Free energy of the Blume–Capel model on the dual bow-tie lattice with two types of bond

The infinite dual bow-tie lattice has sites A, B and C in each cell (x,y). With a bare letter meaning cell 0, the bonds of type 1 are the translates of A–B, A–B(1,0), B–C and B–C(−1,0); those of type 2 are the translates of A–C(0,−1). Each site has a spin σ = +1, 0 or −1. The Boltzmann weight has a factor (2/3)^(σᵢσⱼ) for each bond of type 1, (1/2)^(σᵢσⱼ) for each bond of type 2 and 10^(σᵢ²) for each site. Z sums these weights on a box of N sites with free boundaries. Bound p = lim (ln Z)/N, which is −βf per site.

Bounds are rounded outwards (lower ones down, upper ones up). Gaps and percentages come from the printed numbers.

Label sublattices by y mod 2, and give the states +, 0, − independent probabilities (37/41, 1/41, 3/41) on A₀ and C₀; (3/41, 1/41, 37/41) on A₁ and C₁; (1/16, 1/40, 73/80) on B₀; (73/80, 1/40, 1/16) on B₁. By Gibbs–Bogoliubov, p is at least any state's entropy plus its mean log weight, here 0.3661 − 0.9398 ln(2/3) − 0.2292 ln(1/2) + 0.9754 ln 10, so p ≥ 3.1519.

Order the sites by y, then x, then letter, and write the weight as a product of one factor W per site, which depends on that site and on a few earlier ones, its shield. Summing over the last site turns its W into a number R(shield), and so on backwards, so each site multiplies Z by between min R and max R. Moving a positive factor from some sites in one W to their translates in another leaves p unchanged, and can make R more even. Each site is numbered 0, and its shield 1, 2, … is the first k of its list, but always includes those before the semicolon, with which it interacts.
A: C(0,−1); C(−1,0), A(−1,0), C(1,−1), C(2,−1), C(3,−1), C(−2,0)
B: A, C(−1,0), A(−1,0); C(1,−1), C(2,−1), C(−2,0), C(3,−1)
C: B; A, C(1,−1), C(−1,0), C(2,−1), C(−2,0), C(3,−1)
Shield states are listed up to reversing all spins.

With nothing moved, only the sites that interact with site 0 matter.
A: W = (1/2)^(σ₀σ₁) · 10^(σ₀²), so R(+) = 5 + 1 + 20 = 26, R(0) = 2×10 + 1 = 21.
B: W = (2/3)^(σ₀σ₁ + σ₀σ₂ + σ₀σ₃) · 10^(σ₀²), so R(+++) = 80/27 + 1 + 135/4 = 4073/108, R(++0) = R(+0+) = R(0++) = 40/9 + 1 + 45/2 = 503/18, R(+0−) = R(+−0) = R(0+−) = R(000) = 2×10 + 1 = 21, and otherwise R = 68/3.
C: W = (2/3)^(σ₀σ₁) · 10^(σ₀²), so R(+) = 20/3 + 1 + 15 = 68/3, R(0) = 2×10 + 1 = 21.
Hence 21 × 21 × 21 ≤ e^(3p) ≤ 26 × 4073/108 × 68/3, and 3.044 ≤ p ≤ 3.337.

At k = 1, move factors from 1 of A to 0 of C; 1 of B to 0 of A; 3 of B to 0 of A; 2 of B to 0 of C and 1 of C to 0 of B.
A: W = (1/2)^(σ₀σ₁) · 10^(σ₀²) · (4/5)^(σ₁²) · (7/6)^(2σ₀²), so R(+) = 49/9 + 4/5 + 196/9 = 1261/45, R(0) = 2×245/18 + 1 = 254/9.
B: W = (2/3)^(σ₀σ₁ + σ₀σ₂ + σ₀σ₃) · 10^(σ₀²) · (6/7)^(σ₁² + σ₂² + σ₃²) · (10/9)^(σ₀²), so R(+++) = 2.07 + 0.63 + 23.62 = 26.32, R(++0) = R(+0+) = R(0++) = 3.63 + 0.73 + 18.37 = 22.73, R(++−) = R(+−+) = R(+−−) = 4.66 + 0.63 + 10.50 = 15.79, R(+00) = R(0+0) = R(00+) = 6.349 + 0.857 + 14.286 ≈ 21.49, R(+0−) = R(+−0) = R(0+−) = 2×8.163 + 0.735 ≈ 17.06, R(000) = 2×11.11 + 1 = 23.22.
C: W = (2/3)^(σ₀σ₁) · 10^(σ₀²) · (5/4)^(σ₀²) · (7/6)^(σ₀²) · (9/10)^(σ₁²), so R(+) = 35/4 + 9/10 + 315/16 = 2347/80, R(0) = 2×175/12 + 1 = 181/6.
Hence, rounding outwards, 1261/45 × 15.79 × 2347/80 ≤ e^(3p) ≤ 254/9 × 26.32 × 181/6, and 3.157 ≤ p ≤ 3.340.

At k = 4, move factors from 1 of A to 0 of C; 1 of B to 0 of A; 2 of B to 0 of C; 1,2 of A to 3,0 of C; 1,2 of B to 0,2 of A; 1,3 of B to 0,3 of A and 2,3 of B to 0,2 of C.
A: W = (1/2)^(σ₀σ₁) · 10^(σ₀²) · (5/6)^(σ₁²) · (12/11)^(σ₀² + σ₀σ₃ + σ₁σ₂) · (8/7)^(σ₀σ₂). The 41 sums run from R(+−++) = 3.98 + 0.76 + 17.46 = 22.20 to R(++−+) = 5.195 + 0.909 + 18.933 ≈ 25.04.
B: W = (2/3)^(σ₀σ₁ + σ₀σ₂ + σ₀σ₃) · 10^(σ₀²) · (11/12)^(σ₁² + σ₁σ₃) · (15/16)^(σ₂²) · (7/8)^(σ₁σ₂) · (8/9)^(σ₂σ₃). The 41 sums run from R(+−0+) = 2×9.82143 + 0.98214 ≈ 20.63 to R(+0++) = 3.73 + 0.84 + 18.91 = 23.48.
C: W = (2/3)^(σ₀σ₁) · 10^(σ₀²) · (6/5)^(σ₀²) · (16/15)^(σ₀²) · (11/12)^(σ₀σ₃) · (9/8)^(σ₀σ₂). The 41 sums run from R(000+) = 2×12.80 + 1 = 26.60 to R(+−++) = 6.953 + 1 + 23.564 ≈ 31.52.
Hence, rounding outwards, 22.20 × 20.62 × 26.60 ≤ e^(3p) ≤ 25.04 × 23.49 × 31.52, and 3.135 ≤ p ≤ 3.276.

Next, arbitrary moved factors are optimized for each side separately, the lower one by a local search. The upper bound is then the Markov entropy decomposition, which replaces the entropy per site by that of a site given its shield. Gaps are relative to Δ = p − 2.6337, the gain over uniformly random states, which is 0.588 at the midpoint of the best bounds.
k | shield states | p ≥ | p ≤ | gap/Δ | time
1 | 18 | 3.159 | 3.327 | 29% | 0.09 s
2 | 24 | 3.160 | 3.277 | 20% | 0.1 s
3 | 42 | 3.184 | 3.251 | 11% | 0.1 s
4 | 123 | 3.211 | 3.231 | 3.4% | 0.2 s
5 | 366 | 3.2164 | 3.2260 | 1.6% | 0.5 s
6 | 1,095 | 3.2180 | 3.2243 | 1.1% | 2 s
7 | 3,282 | 3.2198 | 3.2227 | 0.49% | 43 s

Adding C(1,−1) for A, C(1,−1) for B and C(−1,0) for C at k = 4 divides the gap by 3.4, while adding C(−1,0) for A and A for C at k = 2 removes 30% of it. The Bethe approximation, 3.2113, lies 1.4% of Δ below the best lower bound. At k = 5, the upper bound is 3.337 with nothing moved, 3.3265 with one-site factors, 3.2272 with pairs, 3.2264 with triples and 3.2260 with four-site factors, as with all factors.

The local distribution that attains the k = 7 upper bound has, uncertified, ⟨σᵢσⱼ⟩ = −0.449 on type 1, ⟨σᵢσⱼ⟩ = −0.595 on type 2 and ⟨σᵢ²⟩ = 0.968, against −0.705, −0.688 and 0.975 in the product state. With the weight 10^(σᵢ²) changed to w^(σᵢ²), the bounds on p are these.
w | product state ≥ | k = 5 ≥ | k = 5 ≤
4 | 2.273 | 2.3494 | 2.3565
6 | 2.657 | 2.7277 | 2.7361
8 | 2.935 | 3.0016 | 3.0107
10 | 3.151 | 3.2164 | 3.2260
15 | 3.549 | 3.610 | 3.621
20 | 3.832 | 3.892 | 3.904